Anticommuting sets for the Majorana–Hubbard model on a graph of eight sites and nine bonds

The γᵢ are Hermitian, with γᵢγⱼ + γⱼγᵢ = 2δᵢⱼ, and act on 16 states, of both fermion parities. A string is a Hermitian product such as iγ₁γ₂, and squares to 1. Enclose the lowest eigenvalue E₀ of
  (a) H = 3iγ₁γ₂ + 2iγ₁γ₃ + 3iγ₂γ₄ − 2iγ₃γ₄ + 2iγ₃γ₅ + 3iγ₄γ₆ − 2iγ₄γ₇ + 2iγ₅γ₇ + 2iγ₇γ₈ + 3γ₁γ₂γ₃γ₄ + 2γ₃γ₄γ₅γ₇
  (b) H = 2iγ₁γ₂ + iγ₁γ₃ + iγ₂γ₄ + 2iγ₃γ₄ + 2iγ₃γ₅ + 2iγ₄γ₆ + 2iγ₄γ₇ + iγ₅γ₇ + iγ₇γ₈ − 2γ₁γ₂γ₃γ₄ − γ₃γ₄γ₅γ₇

Bounds are rounded outwards (lower ones down, upper ones up). Percentages come from the rounded numbers as printed.

(a) Giving each term its own lowest eigenvalue, E₀ ≥ −26. These terms anticommute:
  iγ₁γ₂ with iγ₁γ₃, iγ₂γ₄
  iγ₁γ₃ with iγ₃γ₄, iγ₃γ₅, γ₃γ₄γ₅γ₇
  iγ₂γ₄ with iγ₃γ₄, iγ₄γ₆, iγ₄γ₇, γ₃γ₄γ₅γ₇
  iγ₃γ₄ with iγ₃γ₅, iγ₄γ₆, iγ₄γ₇
  iγ₃γ₅ with iγ₅γ₇, γ₁γ₂γ₃γ₄
  iγ₄γ₆ with iγ₄γ₇, γ₁γ₂γ₃γ₄, γ₃γ₄γ₅γ₇
  iγ₄γ₇ with iγ₅γ₇, iγ₇γ₈, γ₁γ₂γ₃γ₄
  iγ₅γ₇ with iγ₇γ₈
  iγ₇γ₈ with γ₃γ₄γ₅γ₇
A sum Σ aP of mutually anticommuting strings squares to Σ a², so it is at least −√(Σ a²). Splitting the terms into such groups,
  3iγ₁γ₂ + 2iγ₁γ₃ ≥ −√(9 + 4) = −√13
  3iγ₂γ₄ − 2iγ₃γ₄ + 3iγ₄γ₆ − 2iγ₄γ₇ ≥ −√(9 + 4 + 9 + 4) = −√26
  3γ₁γ₂γ₃γ₄ + 2iγ₃γ₅ ≥ −√(9 + 4) = −√13
  2γ₃γ₄γ₅γ₇ + 2iγ₇γ₈ ≥ −√(4 + 4) = −2√2
  2iγ₅γ₇ ≥ −2
and E₀ ≥ −2 − 2√2 − 2√13 − √26 ≥ −17.1386.

Putting a = ⟨P⟩ gives Σ⟨P⟩² ≤ 1 on any such set. These inequalities can be added with weights, even where the sets overlap. The weighted sets
  6 × {iγ₁γ₂, iγ₁γ₃}
  1 × {iγ₁γ₃, iγ₃γ₄, iγ₃γ₅}
  5 × {iγ₃γ₅, γ₁γ₂γ₃γ₄}
  5 × {iγ₂γ₄, iγ₃γ₄, iγ₄γ₆, iγ₄γ₇}
  1 × {iγ₄γ₆, iγ₄γ₇, γ₁γ₂γ₃γ₄}
  5 × {iγ₂γ₄, iγ₄γ₆, γ₃γ₄γ₅γ₇}
  5 × {iγ₄γ₇, iγ₅γ₇, iγ₇γ₈}
add up to 6⟨iγ₁γ₂⟩² + 7⟨iγ₁γ₃⟩² + 10⟨iγ₂γ₄⟩² + 6⟨iγ₃γ₄⟩² + 6⟨iγ₃γ₅⟩² + 11⟨iγ₄γ₆⟩² + 11⟨iγ₄γ₇⟩² + 5⟨iγ₅γ₇⟩² + 5⟨iγ₇γ₈⟩² + 6⟨γ₁γ₂γ₃γ₄⟩² + 5⟨γ₃γ₄γ₅γ₇⟩² ≤ 28. By Cauchy–Schwarz, with each squared coupling divided by its coefficient in that sum,
  ⟨H⟩² ≤ 28·(9/6 + 4/7 + 9/10 + 4/6 + 4/6 + 9/11 + 4/11 + 4/5 + 4/5 + 9/6 + 4/5) = 43366/165,
so E₀ ≥ −16.2119.

For an upper bound, start from the state with iγ₁γ₂ = iγ₃γ₅ = iγ₄γ₆ = iγ₇γ₈ = −1. With c = cos θ and s = sin θ, U = exp(iθG/2) has U†PU = cP + i·sPG if P anticommutes with G. Apply U in turn for
  G = iγ₄γ₈, c₁ = 4/5, s₁ = −3/5
  G = iγ₃γ₇, c₂ = 15/17, s₂ = −8/17
  G = iγ₂γ₆, c₃ = 12/13, s₃ = 5/13
Only products of the fixed strings have nonzero means in the starting state, so ⟨iγ₁γ₂⟩ = −c₃ = −12/13, ⟨iγ₁γ₃⟩ = 0, ⟨iγ₂γ₄⟩ = −c₁s₃ = −4/13, ⟨iγ₃γ₄⟩ = −s₁s₂ = −24/85, ⟨iγ₃γ₅⟩ = −c₂ = −15/17, ⟨iγ₄γ₆⟩ = −c₁c₃ = −48/65, ⟨iγ₄γ₇⟩ = −s₁c₂ = 9/17, ⟨iγ₅γ₇⟩ = s₂ = −8/17, ⟨iγ₇γ₈⟩ = −c₁c₂ = −12/17, ⟨γ₁γ₂γ₃γ₄⟩ = −s₁s₂c₃ = −288/1105, ⟨γ₃γ₄γ₅γ₇⟩ = s₁ = −3/5. This gives ⟨H⟩ = 3·(−12/13) + 3·(−4/13) − 2·(−24/85) + 2·(−15/17) + 3·(−48/65) − 2·(9/17) + 2·(−8/17) + 2·(−12/17) + 3·(−288/1105) + 2·(−3/5) ≤ −12.5013.

Hence −16.2119 ≤ E₀ ≤ −12.5013, a gap of 30% of the trial energy's depth below the spectrum's mean (at 0). Numerically (uncertified) E₀ ≈ −12.5891, so the lower bound has 98% of the slack. In the numerical ground state the sets have Σ⟨P⟩² ≈ 0.89, 0.89, 0.86, 1.00, 0.90, 0.99, 0.99. Equality in the bound would need, among other things, ⟨γ₁γ₂γ₃γ₄⟩ ≈ −0.86, ⟨iγ₃γ₄⟩ ≈ 0.58 and ⟨iγ₁γ₃⟩ ≈ −0.49, where that state has −0.26, −0.30 and −0.09.

(b) Term by term, E₀ ≥ −17. Grouping the terms,
  2iγ₁γ₂ + iγ₁γ₃ ≥ −√(4 + 1) = −√5
  iγ₂γ₄ + 2iγ₃γ₄ + 2iγ₄γ₆ + 2iγ₄γ₇ ≥ −√(1 + 4 + 4 + 4) = −√13
  −2γ₁γ₂γ₃γ₄ + 2iγ₃γ₅ ≥ −√(4 + 4) = −2√2
  −γ₃γ₄γ₅γ₇ + iγ₇γ₈ ≥ −√(1 + 1) = −√2
  iγ₅γ₇ ≥ −1
and E₀ ≥ −1 − 3√2 − √5 − √13 ≥ −11.0843.

The weighted sets
  5 × {iγ₁γ₂, iγ₁γ₃}
  2 × {iγ₁γ₃, iγ₃γ₄, iγ₃γ₅}
  5 × {iγ₃γ₅, γ₁γ₂γ₃γ₄}
  5 × {iγ₂γ₄, iγ₃γ₄, iγ₄γ₆, iγ₄γ₇}
  2 × {iγ₄γ₆, iγ₄γ₇, γ₁γ₂γ₃γ₄}
  3 × {iγ₂γ₄, iγ₄γ₆, γ₃γ₄γ₅γ₇}
  4 × {iγ₄γ₇, iγ₅γ₇, iγ₇γ₈}
add up to 5⟨iγ₁γ₂⟩² + 7⟨iγ₁γ₃⟩² + 8⟨iγ₂γ₄⟩² + 7⟨iγ₃γ₄⟩² + 7⟨iγ₃γ₅⟩² + 10⟨iγ₄γ₆⟩² + 11⟨iγ₄γ₇⟩² + 4⟨iγ₅γ₇⟩² + 4⟨iγ₇γ₈⟩² + 7⟨γ₁γ₂γ₃γ₄⟩² + 3⟨γ₃γ₄γ₅γ₇⟩² ≤ 26. By Cauchy–Schwarz,
  ⟨H⟩² ≤ 26·(4/5 + 1/7 + 1/8 + 4/7 + 4/7 + 4/10 + 4/11 + 1/4 + 1/4 + 4/7 + 1/3) = 526019/4620,
so E₀ ≥ −10.6704.

For an upper bound, start from the state with iγ₁γ₂ = iγ₃γ₅ = iγ₄γ₆ = iγ₇γ₈ = −1. Apply U in turn for
  G = iγ₄γ₈, c₁ = 21/29, s₁ = 20/29
  G = iγ₃γ₇, c₂ = 24/25, s₂ = −7/25
  G = iγ₂γ₃, c₃ = 24/25, s₃ = 7/25
  G = iγ₁γ₄, c₄ = 24/25, s₄ = −7/25
Then ⟨iγ₁γ₂⟩ = −c₃c₄ + s₁s₂s₃s₄ = −82148/90625, ⟨iγ₁γ₃⟩ = −s₃c₄ − s₁s₂c₃s₄ = −29064/90625, ⟨iγ₂γ₄⟩ = s₁s₂s₃c₄ + c₃s₄ = −29064/90625, ⟨iγ₃γ₄⟩ = −s₁s₂c₃c₄ + s₃s₄ = 9023/90625, ⟨iγ₃γ₅⟩ = −c₂c₃ = −576/625, ⟨iγ₄γ₆⟩ = −c₁c₄ = −504/725, ⟨iγ₄γ₇⟩ = −s₁c₂c₄ = −2304/3625, ⟨iγ₅γ₇⟩ = s₂ = −7/25, ⟨iγ₇γ₈⟩ = −c₁c₂ = −504/725, ⟨γ₁γ₂γ₃γ₄⟩ = −s₁s₂ = 28/145, ⟨γ₃γ₄γ₅γ₇⟩ = s₁c₃c₄ − s₂s₃s₄ = 278053/453125. This gives ⟨H⟩ = 2·(−82148/90625) − 29064/90625 − 29064/90625 + 2·(9023/90625) + 2·(−576/625) + 2·(−504/725) + 2·(−2304/3625) − 7/25 − 504/725 − 2·(28/145) − 278053/453125 ≤ −8.7349.

Hence −10.6704 ≤ E₀ ≤ −8.7349, a gap of 22% of the trial energy's depth below the spectrum's mean (at 0). Numerically E₀ ≈ −8.7543, so the lower bound has 99% of the slack. In the ground state the sets have Σ⟨P⟩² ≈ 0.92, 0.97, 0.86, 1.00, 0.92, 0.96, 0.97. Equality in the bound would need, among other things, ⟨iγ₃γ₄⟩ ≈ −0.70, ⟨γ₁γ₂γ₃γ₄⟩ ≈ 0.70 and ⟨iγ₅γ₇⟩ ≈ −0.61, where that state has 0.13, 0.26 and −0.30.